Torsional levels of selenophene-3-carbaldehyde

Let φ be the C(also bonded to H and Se)–C–C–O dihedral angle of selenophene-3-carbaldehyde (SMILES O=Cc1cc[se]c1). In cm⁻¹, on 2π-periodic functions,

H = −(d/dφ)F(d/dφ) + V, F = 1.83 + 0.14 cos φ + 0.09 cos 2φ,
V = 1530 + 83 cos φ − 1418 cos 2φ + 56 cos 3φ + 27 cos 4φ.

V was fitted to MP2/def2-TZVP energies along a relaxed scan (rms error 4 cm⁻¹), and F to the inverse reduced moment of inertia; the rounded numbers define H. Let E₀ < E₁ < … be the levels whose states are even in φ. Bound the ground level E₀ and the spacings above it, and find what they prove about the shape of selenophene-3-carbaldehyde. All claims are about this model, not about experiment.

Bounds, including derived ones, the tabulated min U and any figure marked "at least", are rounded outwards (lower ones down, upper ones up). Percentages come from the printed numbers.

Between 0° and 180°, V peaks at 91° (2975.6). The well at 0° has V = 278.000 and V″ = 4653.00, so its harmonic quantum is √(2·2.06000·4653.00) = 138.457 and its harmonic ground level 347.229. The well at 180° has V = 0.000 and V″ = 5827.00, so its harmonic quantum is √(2·1.78000·5827.00) = 144.028 and its harmonic ground level 72.014.

For any S(φ), Barta's inequality with exp S gives E₀ ≥ min U, where U = V − (FS′)′ − FS′². A cosine series S makes U a polynomial in cos φ, whose minimum is checked by Sturm's theorem.

S = −38.16 cos φ gives U ≈ 230.35 − 36.08 cos φ − 156.46 cos 2φ + 101.81 cos 3φ + 59.76 cos 4φ, with the minima 68.40 at 41° and 67.92 at 180°.

S = −38.98 cos φ + 0.295 cos 2φ gives a U with the minima 71.671 at 42° and 71.426 at 174°.

S = −39.892399 cos φ + 0.730521 cos 2φ + 0.2914511 cos 3φ gives a U with the minima 71.540733 at 169° and 71.540733 at 180°.

cosines in S | best min U found | distance to the upper bound 71.540860, relative to the zero-point energy 71.5 | time
1 | 67.9 | 5.1% | 80 ms
2 | 71.42 | 0.17% | 100 ms
3 | 71.54073 | 0.00018% | 200 ms

Excited levels need another argument. Keep cos mφ for m ≤ M. Within the omitted waves H ≥ 1.71m², and only the first 4 of them couple back, so a finite matrix bounds every level from below. That floor passes E₁ only from m ≈ √(346.7/1.71) = 14.2. The upper ends are Ritz values, and the results after this table use M = 36. Rows that would repeat the one above are left out.

M | E₀ | E₁ | time
6 | [−298, 141] | [−189, 397] | 6 ms
12 | [−96, 76] | [33, 349] | 10 ms
18 | [71.26, 71.59] | [222, 347] | 10 ms
24 | [71.54067, 71.54097] | [346.729004, 346.729021] | 20 ms
30 | [71.540859, 71.540860] | [346.729016, 346.729017] | 30 ms

In this table Barta's bound with 3 cosines is passed at M = 30. The lowest harmonic level, 72.014, is too high by at least 0.47.

With E₁ in [346.729016, 346.729017], the spacing E₁ − E₀ is 275.18 to 275.19. The same truncation works in the other sector, where the bounds are subtracted before rounding. Among sin mφ, the lowest level is 142.33 to 142.34 above E₀. E₀ is about 2904.1 below the lowest peak, at 91°.

Which levels belong to the well at 0°? A Ritz vector's residual, over the certified distance to the neighbouring levels, bounds the error in any probability (Davis–Kahan), here by 5×10⁻⁷. The weights from 0° to 91°, with its symmetric images, are:

level | energy | weight
E₀ | [71.540859, 71.540860] | ≤ 0.001
E₁ | [346.729016, 346.729017] | ≥ 0.999

So E₁ is the first of these levels to lie mostly in that range, and it is below the well's rim, 2975.6. That conformer of selenophene-3-carbaldehyde is 275.18 to 275.19 cm⁻¹ above the ground level. Against the well at 180°, the minima alone would say 278.00, and the harmonic levels 275.22.

Gaps and ratios use the printed bounds unless stated. Intermediate decimals and uncertified values are each rounded from full precision, but the harmonic levels and the differences between wells use the printed ones.